Two-dimensional BC¹⁰⁺ at a bond length of 0.3: a moment bootstrap for the energy, and which identities to add

An electron moves in the xz plane around two fixed nuclei on the z axis: A, of charge 6, at z = −0.15, and B, of charge 5, at z = 0.15. Its distances are a from A and b from B. E is the ground-state energy. In atomic units, without the constant Coulomb energy between A and B,
  H = −∇²/2 + V, with V = −6/a − 5/b.
A large variational calculation gives E ≈ −90.7663 (computed), and the continuum starts at 0. The task is to prove a lower bound without a basis set.

The configurations are |a − b| ≤ 0.3 ≤ a + b. Let c = (a² + b² − 0.09)/(2ab), the cosine of the angle between the directions to A and B. The lowest state is unique and has no nodes, so it is a function of a and b. With Δ = ∇²,
  |∇a|² = 1, |∇b|² = 1, ∇a·∇b = c, Δa = 1/a, Δb = 1/b.

Let ψ be the lowest state, ⟨X⟩ the mean of X with weight |ψ|², and g = ∇ ln ψ. For any function f, ⟨f(H − E)⟩ = 0, which after integrating by parts reads
  ⟨f|g|²/2 + f(V − E) − Δf/4⟩ = 0.
For any vector field Y, integrating by parts gives
  ⟨Y·g + div Y/2⟩ = 0,
where div(h∇v) = ∇h·∇v + hΔv. Here Y and ∇f must stay bounded near the charges, have no jumps, and grow at most like a power, so that no boundary term is left. The bootstrap keeps a few of these identities, forgets that they come from a wave function, and allows any probability distribution of the configuration and of g that satisfies them. The bound is the lowest energy of any allowed distribution. An identity that this distribution already satisfies can't improve it alone. One that it violates may not either, if other distributions tie with it. To prove a bound, add the identities with multipliers, so that f and Y become sums. Completing the square in g gives
  ⟨f(V − E) − Δf/4 + div Y/2 − |Y|²/(2f)⟩ ≤ 0, provided that f ≥ 0.
So if the function in these brackets is nowhere negative with E₀ in place of E, then (E − E₀)⟨f⟩ ≥ 0, and E ≥ E₀. “Proved” means that this was verified rigorously for all configurations by Bernstein subdivision. Proved bounds are rounded down, and the gaps and their percentages come from the bounds and E as printed. Limits are for ε → 0⁺, and a vanishing probability can still add to a mean that is large there. The distributions are rounded, so they meet even the kept identities only to within about 3% of their terms.

Each round scans a list of 28 simple identities for single additions, taking each f with its matching Y. It also looks for groups, by adding all the identities up to some degree and, if they gain, dropping the least useful in turn. It sets aside additions that gain too little, are numerically doubtful, or would bring more than 6 new identities or 17 in all. Of the rest it keeps the one with the largest estimate of ln(old gap/new gap)/(n + 1), even if another has a better bound. Here n is the number of identities added, and the gap is to the computed E. Any other additions shown are picked afterwards, and only if their bounds are worse and don't nearly tie. The tests on the distributions also come afterwards, and play no part in the choice.

Start with (1), (2) and (3):
  (1) f = 1: ⟨|g|²⟩/2 − 6⟨1/a⟩ − 5⟨1/b⟩ − E = 0.
  (2) Y = ∇a: ⟨∇a·g⟩ + ⟨1/a⟩/2 = 0.
  (3) Y = ∇b: ⟨∇b·g⟩ + ⟨1/b⟩/2 = 0.
With f = 1 and Y = 12∇a + 10∇b, E ≥ −242 is proved, which leaves a gap of 150 to the computed E.
The allowed distribution with the lowest energy is about this one (computed), which no wave function has:
  probability 1 at a = 0.1, b = 0.4 (on the axis, on the side of A), with g = −12∇a − 10∇b
  probability 42ε at a = 0.3 + ε, b = ε (at B), with g = −12∇a − 10∇b
  probability 34ε at a = ε, b = 0.3 + ε (at A), with g = −12∇a − 10∇b

Round 1. Some of the candidate identities, tested on this distribution with E = −242:
  (4) f = a²: ⟨a²|g|²⟩/2 − 1 − 5⟨a²/b⟩ − 6⟨a⟩ − E⟨a²⟩ = 0.
    Here the left side is 2.4 − 1.0 − 19.0 − 0.6 + 2.4 ≈ −15.8.
  (5) Y = a²∇a: ⟨a²∇a·g⟩ + 3⟨a⟩/2 = 0.
    Here the left side is −0.220 + 0.150 ≈ −0.070.
  (6) f = b: ⟨b|g|²⟩/2 − ⟨1/b⟩/4 − 5 − 6⟨b/a⟩ − E⟨b⟩ = 0.
    Here the left side is 96.8 − 11.1 − 5.0 − 85.2 + 96.8 ≈ 92.3.
  (7) Y = b∇a: ⟨b∇a·g⟩ + ⟨b/a⟩/2 + ⟨c⟩/2 = 0.
    Here the left side is −8.80 + 7.10 + 0.50 ≈ −1.20.
  (8) Y = b∇b: ⟨b∇b·g⟩ + 1 = 0.
    Here the left side is −8.80 + 1.00 ≈ −7.80.
  (9) Y = a²∇b: ⟨a²∇b·g⟩ + ⟨a²/b⟩/2 + ⟨ac⟩ = 0.
    Here the left side is −0.22 + 1.90 + 0.10 ≈ 1.78.
Adding identities to those kept so far would give (computed):
  (6), (7) and (8): E ≥ −103
  (4), (5) and (9): E ≥ −99
Keep (4), (5) and (9). Leaving one of them out would give, for example (computed):
  (4) and (5) alone: no gain (meaning under about 1% of what is left to gain)
  (4) and (9) alone: E ≥ −109
With f = 1 + 7.2a² and Y = (12.2 − 80a²)∇a + (0.54 + 180a²)∇b, E ≥ −99 is proved, which leaves a gap of 8.2.
The allowed distribution with the lowest energy is about this one (computed), which no wave function has:
  probability 0.532 at a = 0.037, b = 0.337 (on the axis, on the side of A), with g = −12∇a − 0.78∇b
  probability 0.34 at a = 0.055, b = 0.245 (between A and B, on the side of A), with g = −11.7∇a − 1.1∇b
  probability 0.083 at a = 0.285, b = 0.015 (between A and B, on the side of B), with g = −3.6∇a − 9.57∇b
  probability 0.045 at a = 0.56, b = 0.51 (on the side of B), with g = 4∇a − 17.5∇b

Round 2. Some of the candidate identities, tested on this distribution with E = −99:
  (6) as above.
    Here the left side is 21.7 − 2.1 − 5.0 − 38.4 + 28.4 ≈ 4.6.
  (7) as above.
    Here the left side is −3.42 + 3.20 + 0.07 ≈ −0.15.
  (10) f = a: ⟨a|g|²⟩/2 − ⟨1/a⟩/4 − 6 − 5⟨a/b⟩ − E⟨a⟩ = 0.
    Here the left side is 5.65 − 5.23 − 6.00 − 8.81 + 8.64 ≈ −5.75.
  (11) Y = a∇a: ⟨a∇a·g⟩ + 1 = 0.
    Here the left side is −0.58 + 1.00 ≈ 0.42.
  (12) Y = a∇b: ⟨a∇b·g⟩ + ⟨a/b⟩/2 + ⟨c⟩/2 = 0.
    Here the left side is −0.550 + 0.881 + 0.074 ≈ 0.405.
Adding identities to those kept so far would give (computed):
  (6), (7) and (10): E ≥ −93.8
  (10), (11) and (12): E ≥ −95.1
  (12): E ≥ −97.1
Keep (6), (7) and (10). Leaving one of them out would give, for example (computed):
  (6) and (10) alone: E ≥ −95.1
  (6) and (7) alone: E ≥ −96.6
With f = 1 − 0.9a + 2.4b + 11.15a² and Y = (11.2 + 30b − 40a²)∇a + (2.09 + 188a²)∇b, E ≥ −94 is proved, which leaves a gap of 3.2.
The allowed distribution with the lowest energy is about this one (computed), which no wave function has:
  probability 0.389 at a = 0.07, b = 0.23 (between A and B, on the side of A), with g = −11.6∇a − 2∇b
  probability 0.22 at a = 0.135, b = 0.435 (on the axis, on the side of A), with g = −11.1∇a − 2.6∇b
  probability 0.21 at a = 0.016, b = 0.316 (on the axis, on the side of A), with g = −11.8∇a − 1.2∇b
  probability 0.14 at a = 0.315, b = 0.055 (on the side of B), with g = −4.54∇a − 10.6∇b
  probability 0.041 at a = 0.28, b = 0.02 (between A and B, on the side of B), with g = −5.19∇a − 10.1∇b

Round 3. Some of the candidate identities, tested on this distribution with E = −94:
  (12) as above.
    Here the left side is −0.784 + 0.787 + 0.025 ≈ 0.028.
  (11) as above.
    Here the left side is −1.02 + 1.00 ≈ −0.02.
  (13) f = ab: ⟨ab|g|²⟩/2 − ⟨a/b⟩/4 − ⟨b/a⟩/4 − 5⟨a⟩ − 6⟨b⟩ − ⟨c⟩/2 − E⟨ab⟩ = 0.
    Here the left side is 1.80 − 0.39 − 1.54 − 0.58 − 1.56 − 0.02 + 2.15 ≈ −0.14.
  (14) Y = ab∇b: ⟨ab∇b·g⟩ + ⟨a⟩ + ⟨bc⟩/2 = 0.
    Here the left side is −0.161 + 0.116 + 0.037 ≈ −0.008.
  (15) Y = ab∇a: ⟨ab∇a·g⟩ + ⟨b⟩ + ⟨ac⟩/2 = 0.
    Here the left side is −0.270 + 0.260 + 0.005 ≈ −0.005.
  (8) as above.
    Here the left side is −1.41 + 1.00 ≈ −0.41.
Adding identities to those kept so far would give (computed):
  (12): no gain
  (11), (12), (13) and (14): E ≥ −92.9
  (15): no gain
  (8): E ≥ −93.8
  (11): E ≥ −93.6
Keep (11), (12), (13) and (14). Leaving one of them out would give, for example (computed):
  (11), (12) and (13) alone: E ≥ −93.6
  (11), (12) and (14) alone: E ≥ −93.5
With f = 1 − 1.4a + 1.65b + 6.3a² − 4.5ab and Y = (10.58 − 30a + 20b + 27a²)∇a + (1.636 + 20a + 48a² − 60ab)∇b, E ≥ −93 is proved, which leaves a gap of 2.2.
The allowed distribution with the lowest energy is about this one (computed), which no wave function has:
  probability 0.31 at a = 0.0595, b = 0.2405 (between A and B, on the side of A), with g = −10.8∇a − 1.7∇b
  probability 0.27 at a = 0.096, b = 0.325 (on the side of A), with g = −11∇a − 1.6∇b
  probability 0.16 at a = 0.015, b = 0.315 (on the axis, on the side of A), with g = −11.1∇a − 1.1∇b
  probability 0.11 at a = 0.194, b = 0.427 (on the side of A), with g = −11∇a − 1.8∇b
  probability 0.1 at a = 0.33, b = 0.064 (on the side of B), with g = −3.97∇a − 9.88∇b
  probability 0.05 at a = 0.2785, b = 0.0215 (between A and B, on the side of B), with g = −4.29∇a − 9.55∇b

Round 4. Some of the candidate identities, tested on this distribution with E = −93:
  (16) f = a³: ⟨a³|g|²⟩/2 − 9⟨a⟩/4 − 5⟨a³/b⟩ − 6⟨a²⟩ − E⟨a³⟩ = 0.
    Here the left side is 0.377 − 0.259 − 0.546 − 0.135 + 0.538 ≈ −0.025.
  (17) Y = a³∇a: ⟨a³∇a·g⟩ + 2⟨a²⟩ = 0.
    Here the left side is −0.0413 + 0.0451 ≈ 0.0038.
  (18) Y = a³∇b: ⟨a³∇b·g⟩ + ⟨a³/b⟩/2 + 3⟨a²c⟩/2 = 0.
    Here the left side is −0.0582 + 0.0546 + 0.0078 ≈ 0.0042.
  (19) Y = b²∇b: ⟨b²∇b·g⟩ + 3⟨b⟩/2 = 0.
    Here the left side is −0.415 + 0.401 ≈ −0.014.
  (20) f = b²: ⟨b²|g|²⟩/2 − 1 − 6⟨b²/a⟩ − 5⟨b⟩ − E⟨b²⟩ = 0.
    Here the left side is 5.5 − 1.0 − 10.6 − 1.3 + 7.7 ≈ 0.3.
  (21) Y = b²∇a: ⟨b²∇a·g⟩ + ⟨b²/a⟩/2 + ⟨bc⟩ = 0.
    Here the left side is −0.941 + 0.881 + 0.050 ≈ −0.010.
Adding identities to those kept so far would give (computed):
  (16), (17) and (18): E ≥ −92.07
  (19): no gain
  (19), (20) and (21): E ≥ −92.67
Keep (16), (17) and (18). Leaving one of them out would give, for example (computed):
  (16) and (17) alone: E ≥ −92.43
  (16) and (18) alone: E ≥ −92.38
With f = 1 + 2.1a + 0.465b − 23.7a² − 1.7ab + 70a³ and Y = (13.6 − 10a + 3b − 188a² + 500a³)∇a + (0.488 + 15.5a − 7a² − 20ab + 350a³)∇b, E ≥ −92.13 is proved, which leaves a gap of 1.4.
One more round was tried, but did not end in a better proved bound.

With 16 identities, the gap is 0.90% of the first one, and 1.5% of the binding energy.